Temple's inequality by Wick ordering in two dimensions

A particle in two dimensions has H = −∇² + V with V = 2x⁴ − x²y²/5 + y⁴/2 + x² − xy/2 + y² (ħ²/2m = 1). E₀ is its lowest energy. Enclose E₀ from the mean and variance of H in a Gaussian.

Bounds are rounded outwards (lower ones down, upper ones up), and energy variances are rounded up. Gaps and percentages come from the rounded numbers as printed.

The ground state is unchanged by every reversal of coordinates that keeps V; let E₁ be the next such level. With V₀ = 9x²/4 + 9y²/4,
  V − V₀ = 2(x² − 7y²/40 − 5/16)² + (351/800)(y² − 1175/702)² + (1/2)(xy − 1/2)² − 4351/2808
V₀'s first such excited state is the one that grows as x² times its Gaussian, at 3/2 + 3/2 + 3 + 3 = 9, so E₁ ≥ 9 − 4351/2808 > 37/5 = ρ. If E₁ ≥ ρ, then (H − E₀)(H − ρ) ≥ 0, so a state of mean energy η < ρ and variance σ² gives Temple's bounds η − σ²/(ρ − η) ≤ E₀ ≤ η.

If a Gaussian φ² gives x the variance α, the Wick powers :x²: = x² − α, :x³: = x³ − 3αx and :x⁴: = x⁴ − 6αx² + 3α² are orthogonal, with ⟨(:xⁿ:)²⟩ = n!αⁿ. Mixed powers are their products. In them, the constant term of Hφ/φ is η and the rest gives σ².

Take φ = e^(−x² − y²), with variances (1/4, 1/4). Then
  Hφ/φ = 2x⁴ − x²y²/5 + y⁴/2 − 3x² − xy/2 − 3y² + 4
    = 2:x⁴: − (1/5):x²y²: + (1/2):y⁴: − (1/20):x²: − (1/2):xy: − (23/10):y²: + 473/160
  σ² = 2²(3/32) + (1/5)²(1/64) + (1/2)²(3/32) + (1/20)²(1/8) + (1/2)²(1/16) + (23/10)²(1/8) ≤ 1.08
with 61% of that from :y²:. So η = 473/160 and E₀ ≥ 473/160 − 1.08/(37/5 − 473/160) = 6859/2528 > 2.713.

Take φ = e^(−x² − 3y²/4), with variances (1/4, 1/3). Then
  Hφ/φ = 2x⁴ − x²y²/5 + y⁴/2 − 3x² − xy/2 − 5y²/4 + 7/2
    = 2:x⁴: − (1/5):x²y²: + (1/2):y⁴: − (1/15):x²: − (1/2):xy: − (3/10):y²: + 343/120
  σ² = 2²(3/32) + (1/5)²(1/36) + (1/2)²(8/27) + (1/15)²(1/8) + (1/2)²(1/12) + (3/10)²(2/9) ≤ 0.492
with 76% of that from :x⁴:. So η = 343/120 and E₀ ≥ 343/120 − 0.492/(37/5 − 343/120) > 2.750.

So 2.750 ≤ E₀ ≤ 2.859, a gap of 3.9% of the zero-point energy. Numerically (uncertified) E₀ ≈ 2.8273. On the same scale the lower bounds 2.713 and 2.750 miss it by 4.0% and 2.7%, and the upper bounds 2.957 and 2.859 by 4.6% and 1.1%.